3-state Potts model on the diamond lattice, with J₁, J₂, J₃ and J₅

The infinite diamond lattice has sites (0,0,0), (1,1,1), repeated with periods (2,2,0), (2,0,2) and (0,2,2), with metric R² = x² + y² + z². Each site has one of 3 colours s, and H = Σ J δ(sᵢ, sⱼ), counting each pair once, with couplings labelled by symmetry class.

class | R² | example | pairs per site
1 | 3 | (0,0,0) to (1,1,1) | 2
2 | 8 | (0,0,0) to (2,2,0) | 6
3 | 11 | (0,0,0) to (−3,1,1) | 6
5 | 19 | (0,0,0) to (3,3,1) | 6

Bound the ground-state energy per site, E₀, for (J₁, J₂, J₃, J₅) = (5, 1, 1, −1), (12, 3, 1, 2) and (20, 5, 1, 1).

With spatial averages P = ⟨δ(sᵢ, sⱼ)⟩, the energy per site is E = 2J₁P₁ + 6J₂P₂ + 6J₃P₃ + 6J₅P₅. An inequality that holds in every state of a small cluster can be averaged over all the cluster's symmetry images. That makes it a linear constraint on these moments in any configuration, periodic or not. Below, a, b, c, … are the values on a cluster's sites, in order, and brackets give the classes of their pairs. Each step adds a constraint that the last optimum violates, and minimizes E again. The steps were picked from a wider search, with the final certificate known.

For (5, 1, 1, −1), E = 10P₁ + 6P₂ + 6P₃ − 6P₅. Term by term, E ≥ −6 at the moments (P₁, P₂, P₃, P₅) = (0, 0, 0, 1).
On the triangle a (2,−2,0), b (0,0,0), c (3,1,3) [ab in class 2; ac, bc in 5], weights 1, 1, −1 give ⟨Σ N²⟩ = 3 + 2P₂ − 4P₅ ≥ 1, or L₁ = 1 + P₂ − 2P₅ ≥ 0. Here N is the total weight of the sites of one colour, and 3 integers with a given sum have the least Σ N² when as equal as possible. It was −1 at the last optimum; now linear programming gives E ≥ −3 at (0, 0, 0, 1/2).
On the tetrahedron a (3,1,−1), b (2,−2,0), c (0,0,0), d (1,1,1) [cd in 1; ad, bc in 2; ab, ac, bd in 3], unit weights give ⟨Σ N²⟩ = 4 + 2P₁ + 4P₂ + 6P₃ ≥ 4+1+1, or L₂ = −1 + P₁ + 2P₂ + 3P₃ ≥ 0. It was −1; now E ≥ −3/2 at (0, 1/2, 0, 3/4).
On the tetrahedron a (2,−2,0), b (0,0,0), c (1,1,1), d (3,1,3) [bc in 1; ab, cd in 2; ac in 3; ad, bd in 5], weights 1, 1, 1, −1 give ⟨Σ N²⟩ = 4 + 2P₁ + 2P₃ − 4P₅ ≥ 1+1, or L₃ = 1 + P₁ + P₃ − 2P₅ ≥ 0. It was −1/2; now E ≥ −6/5 at (0, 1/5, 1/5, 3/5).
On the tetrahedron a (−1,1,−1), b (0,0,0), c (2,2,0), d (1,1,1) [ab, bd, cd in 1; ad, bc in 2; ac in 3], unit weights give ⟨Σ N²⟩ = 4 + 6P₁ + 4P₂ + 2P₃ ≥ 4+1+1, or L₄ = −1 + 3P₁ + 2P₂ + P₃ ≥ 0. It was −2/5; now E ≥ −1/4 at (1/8, 1/4, 1/8, 5/8).
On the tetrahedron a (0,0,0), b (−2,2,0), c (−2,0,2), d (1,3,3) [ab, ac, bc in 2; ad, bd, cd in 5], weights 1, 1, 1, −1 give ⟨Σ N²⟩ = 4 + 6P₂ − 6P₅ ≥ 1+1, or L₅ = 1 + 3P₂ − 3P₅ ≥ 0. It was −1/8; now E ≥ −2/9 at (1/9, 5/18, 1/9, 11/18).
On a (1,−1,−1), b (0,0,0), c (2,2,0), d (1,1,1), e (2,0,2) [ab, bd, cd, de in 1; ad, bc, be, ce in 2; ac, ae in 3], unit weights give ⟨Σ N²⟩ = 5 + 8P₁ + 8P₂ + 4P₃ ≥ 4+4+1, or L₆ = −1 + 2P₁ + 2P₂ + P₃ ≥ 0. It was −1/9; now E ≥ 0 at (0, 1/3, 1/3, 2/3).
The certificate is E = 3L₃ + 3L₆ + P₁, in which no term is negative. From above, a search of periodic cells suggests colour 1 where z ≡ 0 mod 3; colour 2 for 1; otherwise colour 3 (6-site cell). Per cell 0 of 12, 12 of 36, 12 of 36 and 24 of 36 pairs are alike, which matches the optimum, so E₀ = 0.
Relative to the ordering energy (a uniformly random configuration’s energy minus this one’s), 16/3, the gap went 113%, 56%, 28%, 23%, 4.7%, 4.2%, 0, and dropping one constraint reopens it to 28% (L₃) or 4.2% (L₆). For general couplings the multipliers are 2J₂ − 4J₃ − 2J₅ on L₁, 4J₃ − 2J₂ − J₅ on L₃, 2J₂ + 2J₃ + J₅ on L₆ and 2J₁ − 2J₂ − 8J₃ − J₅ on P₁. Varying J₂ alone, the proof holds for 1 ≤ J₂ ≤ 3/2.

For (12, 3, 1, 2), E = 24P₁ + 18P₂ + 6P₃ + 12P₅. With L₁ to L₆, E ≥ 6 at (0, 0, 1, 0).
On the parallelogram a (0,0,0), b (2,2,0), c (−1,−1,1), d (1,1,1) [ac, ad, bd in 1; ab, cd in 2; bc in 5], unit weights give ⟨Σ N²⟩ = 4 + 6P₁ + 4P₂ + 2P₅ ≥ 4+1+1, or L₇ = −1 + 3P₁ + 2P₂ + P₅ ≥ 0. It was −1; now E ≥ 9 at (0, 1/2, 0, 0).
On a (1,−1,−1), b (3,1,−1), c (0,0,0), d (2,2,0), e (3,−1,1), f (1,1,1), g (0,2,2) [ac, bd, cf, df, fg in 1; ab, ae, af, be, bf, cd, cg, dg, ef in 2; ad, bc, ce, de in 3; ag, bg, eg in 5], unit weights give ⟨Σ N²⟩ = 7 + 10P₁ + 18P₂ + 8P₃ + 6P₅ ≥ 9+4+4, or L₈ = −5 + 5P₁ + 9P₂ + 4P₃ + 3P₅ ≥ 0. It was −1/2; now E ≥ 39/4 at (0, 1/2, 1/8, 0).
On a (0,0,0), b (2,2,0), c (−1,−1,1), d (1,1,1), e (2,0,2), with [ab] for δ(a, b), add these lines, whose means follow the arrows:
  2([ac] + [ad] + [bd] + [de]) → 8P₁
  2[cd] + [ab] + [ae] + [be] → 5P₂
  2[ce] → 2P₃
  2[bc] → 2P₅
Over 3⁵ states the least sum is 3, so L₉ = −3 + 8P₁ + 5P₂ + 2P₃ + 2P₅ ≥ 0. It was −1/4; now E ≥ 195/19 at (1/19, 8/19, 9/38, 0).
On a (1,−1,−1), b (3,1,−1), c (0,0,0), d (2,2,0), e (3,−1,1), f (1,1,1), g (2,0,2), k (0,2,2) [ac, bd, cf, df, eg, fg, fk in 1; ab, ae, af, be, bf, cd, cg, ck, dg, dk, ef, gk in 2; ad, ag, bc, bg, ce, de in 3; ak, bk, ek in 5], weights 1, 1, 1, 1, 1, 2, 1, 2 give ⟨Σ N²⟩ = 14 + 26P₁ + 36P₂ + 12P₃ + 12P₅ ≥ 16+9+9, or L₁₀ = −10 + 13P₁ + 18P₂ + 6P₃ + 6P₅ ≥ 0. It was −6/19; now E ≥ 321/31 at (1/31, 14/31, 15/62, 0).
On a (1,−1,−1), b (0,0,0), c (−2,2,0), d (1,1,1), e (−2,0,2), f (0,2,2), add:
  4([ab] + [bd] + [df]) → 12P₁
  4[ad] + 2[bf] + [bc] + [be] + [cf] + [ef] → 10P₂
  2([cd] + [de]) → 4P₃
  4[af] + 2([ac] + [ae]) → 8P₅
Over 3⁶ states the least sum is 6, so L₁₁ = −3 + 6P₁ + 5P₂ + 2P₃ + 4P₅ ≥ 0. It was −2/31; now E ≥ 21/2 at (0, 1/2, 1/4, 0).
The certificate is E − 21/2 = (3/2)L₇ + (3/4)L₉ + (9/4)L₁₁. Take colour 1 at (0,0,0), (2,2,0), (2,0,2), (0,2,2), (1,1,5); colour 2 at (−2,2,0), (1,1,1), (0,−2,2), (−2,0,2), (0,0,4); otherwise colour 3, with periods (4,4,0), (4,0,4), (0,4,4) (16-site cell). Per cell 0 of 32, 48 of 96, 24 of 96 and 0 of 96 pairs are alike, which matches the optimum, so E₀ = 21/2.
Relative to the ordering energy, 20 − 21/2 = 19/2, the gap went 47%, 16%, 7.9%, 2.5%, 1.5%, 0, and dropping one constraint reopens it to 5.3% (L₇), 1.1% (L₉) or 1.5% (L₁₁). The simpler choice of colour 1 at (0,0,0), (3,1,3); colour 2 at (2,2,0), (2,0,2), (0,2,2); otherwise colour 3, with periods (4,0,0), (0,4,0), (0,0,4) (8-site cell) has moments (1/16, 1/2, 1/16, 1/16), so the certificate's nonzero terms are L₇ = 1/4, L₉ = 1/4 and L₁₁ = 1/4, and it lies (3/2)·(1/4) + (3/4)·(1/4) + (9/4)·(1/4) = 9/8 above the lower bound.

For (20, 5, 1, 1), E = 40P₁ + 30P₂ + 6P₃ + 6P₅. With L₁ to L₁₁, E ≥ 40/3 at (0, 2/9, 5/9, 5/9).
On the tetrahedron a (0,0,0), b (2,2,0), c (1,1,1), d (2,0,2) [ac, bc, cd in 1; ab, ad, bd in 2], unit weights give ⟨Σ N²⟩ = 4 + 6P₁ + 6P₂ ≥ 4+1+1, or L₁₂ = −1 + 3P₁ + 3P₂ ≥ 0. It was −1/3; now E ≥ 14 at (0, 1/3, 1/3, 1/3).
On a (1,−1,−1), b (−1,1,−1), c (0,0,0), d (2,2,0), e (−1,−1,1), f (1,1,1), g (2,0,2), k (0,2,2) [ac, bc, ce, cf, df, fg, fk in 1; ab, ae, af, be, bf, cd, cg, ck, dg, dk, ef, gk in 2; ad, ag, bd, bk, eg, ek in 3; ak, bg, de in 5], weights 1, 1, 2, 1, 1, 2, 1, 1 give ⟨Σ N²⟩ = 14 + 32P₁ + 36P₂ + 12P₃ + 6P₅ ≥ 16+9+9, or L₁₃ = −10 + 16P₁ + 18P₂ + 6P₃ + 3P₅ ≥ 0. It was −1; now E ≥ 15 at (0, 1/3, 1/2, 1/3).
On a (0,−2,−2), b (1,−1,−1), c (3,1,−1), d (2,−2,0), e (0,0,0), f (3,−1,1), g (1,1,1), k (4,−2,2), l (2,0,2), m (0,2,2), add:
  8([bd] + [be] + [df] + [eg] + [fl] + [gl]) + 4([ab] + [fk] + [gm]) → 60P₁
  4([bf] + [bg] + [fg]) + 2([ad] + [ae] + [de] + [dk] + [dl] + [el] + [em] + [kl] + [lm]) − 3([bc] + [cf] + [cg]) → 21P₂
  [bl] + [dg] + [ef] − 3([cd] + [ce] + [cl]) → −6P₃
  2([af] + [ag] + [bk] + [bm] + [fm] + [gk]) → 12P₅
Over 3¹⁰ states the least sum is 9, so L₁₄ = −3 + 20P₁ + 7P₂ − 2P₃ + 4P₅ ≥ 0. It was −1/3; now E ≥ 76/5 at (0, 1/3, 7/15, 2/5).
The certificate is E − 76/5 = (7/5)L₁₂ + (6/5)L₁₃ + (3/5)L₁₄ + (23/5)P₁. Take colour 1 at (0,2,−2), (2,−2,0), (0,0,0), (−3,1,1), (5,1,1), (−1,3,1), (3,3,1), (1,5,1), (0,−2,2), (2,0,2); colour 2 at (1,3,−1), (0,−4,0), (−4,0,0), (−2,2,0), (4,4,0), (−1,−1,1), (3,−1,1), (1,1,1), (1,3,3), (0,0,4); otherwise colour 3, with periods (6,0,−2), (2,0,6), (4,6,2) (30-site cell). Per cell 0 of 60, 60 of 180, 84 of 180 and 72 of 180 pairs are alike, which matches the optimum, so E₀ = 76/5.
Relative to the ordering energy, 82/3 − 76/5 = 182/15, the gap went 15%, 9.9%, 1.6%, 0, and dropping one constraint reopens it to 2.6% (L₁₂), 9.9% (L₁₃) or 1.6% (L₁₄). As P₃ = 7/15 − (17/30)L₁₂ + (2/15)L₁₃ − (1/10)L₁₄ + (47/30)P₁, any configuration within ε of E₀ has 7/15 − (17/42)ε ≤ P₃ ≤ 7/15 + (47/138)ε.

The searches whose results were kept took 0.7 s.